Bounds from concavity in the periodic Anderson model on the sawtooth chain at n = 3/2

Spin-½ electrons move on an infinite one-dimensional lattice with sites A and B in each cell. Each site i also has a second orbital, labelled i′. Each cell's bonds, with the far end's cell offset in brackets, are of two types:
  α (base): A–A(1)
  β (teeth): A–B, B–A(1)
Coordination numbers are 4 for A, and 2 for B.

  H = −Σ_bonds t T_ij + Σ_sites [U₂ d_i′ + ε′ n_i′ − v T_ii′],

with T_ij = Σ_σ (c†_iσ c_jσ + h.c.), n_i = n_i↑ + n_i↓ and d_i = n_i↑ n_i↓. Here t = 1, U₂ = 4, ε′ = −2 and v = 1. There are n = 3/2 electrons per site, or 3 per cell, and e is the ground-state energy per site. What do energy bounds at other values of U₂ prove about w = ⟨∂H/∂U₂⟩ per site, in any ground state at U₂ = 4?

Bounds on e and w are rounded outwards (lower ones down, upper ones up). Gaps come from the printed numbers.

Here w = 0.5⟨d_i′ on A⟩ + 0.5⟨d_i′ on B⟩, averaged over equivalent terms. The ground state at U₂ = 4 is a trial state at any other U₂, so e(U₂) ≤ e(4) + (U₂ − 4)w. A lower bound at a larger U₂ therefore limits w from below, and one at a smaller U₂ from above.

Lower bounds come from Anderson's argument. In a symmetry-averaged state equivalent terms have equal means, so one cell of H − μ Σ (n_i + n_i′) has the same mean as any cluster operator h with the same total coefficient for each type of term. That mean is at least the lowest level of h over all particle numbers, or the sum of these if several clusters share h. The coefficients are optimized on the sites A0 B0 (I) and A0 A1 (II), and then on A0 B0 A1, in 0.3 s a point. Sites are named by position, so B1 is site B of cell 1. Upper bounds are from matrix-product states of bond dimension up to 56. The gap between the two is given relative to the energy that the upper bound gains over uncorrelated sites, filled at random so as to minimize just the on-site terms.

At U₂ = 4, with sites numbered from 1 as listed, the coefficients on two sites, at μ = −1.46, round to
  h on I = −0.34 T_11′ − T_22′ − 2 T_12 + 0.8 d_1′ + 4 d_2′ − 0.13 n_1′ − 0.54 n_2′ + 0.73 n_1 + 1.46 n_2.
  h on II = −0.66(T_11′ + T_22′)/2 − T_12 + 3.2(d_1′ + d_2′)/2 − 0.41(n_1′ + n_2′)/2 + 0.73(n_1 + n_2)/2.
With 0, 1, 2, … electrons the lowest levels are about 0.00, −1.48, −2.80, −3.013, −2.92, −2.18, 0.10, 3.71, 7.84 on I; 0.00, −0.81, −1.61, −1.823, −1.822, −0.82, 0.48, 2.13, 3.84 on II. The proved minima give e ≥ [−3.0128 − 1.8226 − 1.46 × 3]/2 ≥ −4.608.

At U₂ = 8, the coefficients on two sites, at μ = −1.4, round to
  h on I = −0.33 T_11′ − T_22′ − 2 T_12 + 2.07 d_1′ + 8 d_2′ − 0.16 n_1′ − 0.6 n_2′ + 0.72 n_1 + 1.4 n_2.
  h on II = −0.67(T_11′ + T_22′)/2 − T_12 + 5.93(d_1′ + d_2′)/2 − 0.44(n_1′ + n_2′)/2 + 0.68(n_1 + n_2)/2.
The levels are about 0.00, −1.53, −2.85, −3.074, −2.96, −1.07, 1.70, 5.21, 12.79 on I; 0.00, −0.84, −1.66, −1.879, −1.876, −0.66, 0.81, 3.59, 6.41 on II. The proved minima give e ≥ [−3.0745 − 1.8795 − 1.4 × 3]/2 = −4.577.

The table's other lower bounds, including all those on 3 sites, come from separate certificates that are not shown. Unless stated otherwise, what follows uses the better lower bound in each row.
U₂ | lower bound, 2 sites | lower bound, 3 sites | upper bound | uncorrelated sites | gap
0 | −4.772 | −4.353 | – | – | –
1 | −4.690 | −4.201 | – | – | –
2 | −4.649 | −4.134 | −3.777 | −3.062 | 50%
3 | −4.624 | −4.101 | – | – | –
4 | −4.608 | −4.082 | −3.690 | −2.825 | 45%
6 | −4.589 | −4.062 | – | – | –
8 | −4.577 | −4.051 | −3.639 | −2.688 | 43%
12 | −4.564 | −4.039 | – | – | –
16 | −4.557 | −4.033 | – | – | –

The chords from U₂ = 4 are:
  to 0: w ≤ (−3.690 + 4.353)/4 ≤ 0.166
  to 1: w ≤ (−3.690 + 4.201)/3 ≤ 0.171
  to 2: w ≤ (−3.690 + 4.134)/2 ≤ 0.222
  to 3: w ≤ (−3.690 + 4.101) ≤ 0.411
  to 6: w ≥ (−4.062 + 3.690)/2 ≥ −0.186
  to 8: w ≥ (−4.051 + 3.690)/4 ≥ −0.091
  to 12: w ≥ (−4.039 + 3.690)/8 ≥ −0.044
  to 16: w ≥ (−4.033 + 3.690)/12 ≥ −0.029
So −0.029 ≤ w ≤ 0.166, from U₂ = 16 and 0. The trial state has 0.024 (uncertified). With two sites the range is −0.073 to 0.271. The short chord to 6 is not the best, and over so small a step the gap 0.392 amounts to 0.20 in w. The lower limit adds nothing to the obvious w ≥ 0.

At U₂ = 2 the best chords go to 16 and 0: w ≥ (−4.033 + 3.777)/14 ≥ −0.019 and w ≤ (−3.777 + 4.353)/2 ≤ 0.288, against 0.074 in the trial state.
At U₂ = 8 the best chords go to 16 and 1: w ≥ (−4.033 + 3.639)/8 ≥ −0.050 and w ≤ (−3.639 + 4.201)/7 ≤ 0.081, against 0.006 in the trial state.
These two ranges overlap, so they do not prove that w changes at all. Concavity also fills in the table: e(5) is at least the average of −4.082 and −4.062, so at least −4.072, and at most −3.690 + 1 × (0.166) ≤ −3.524.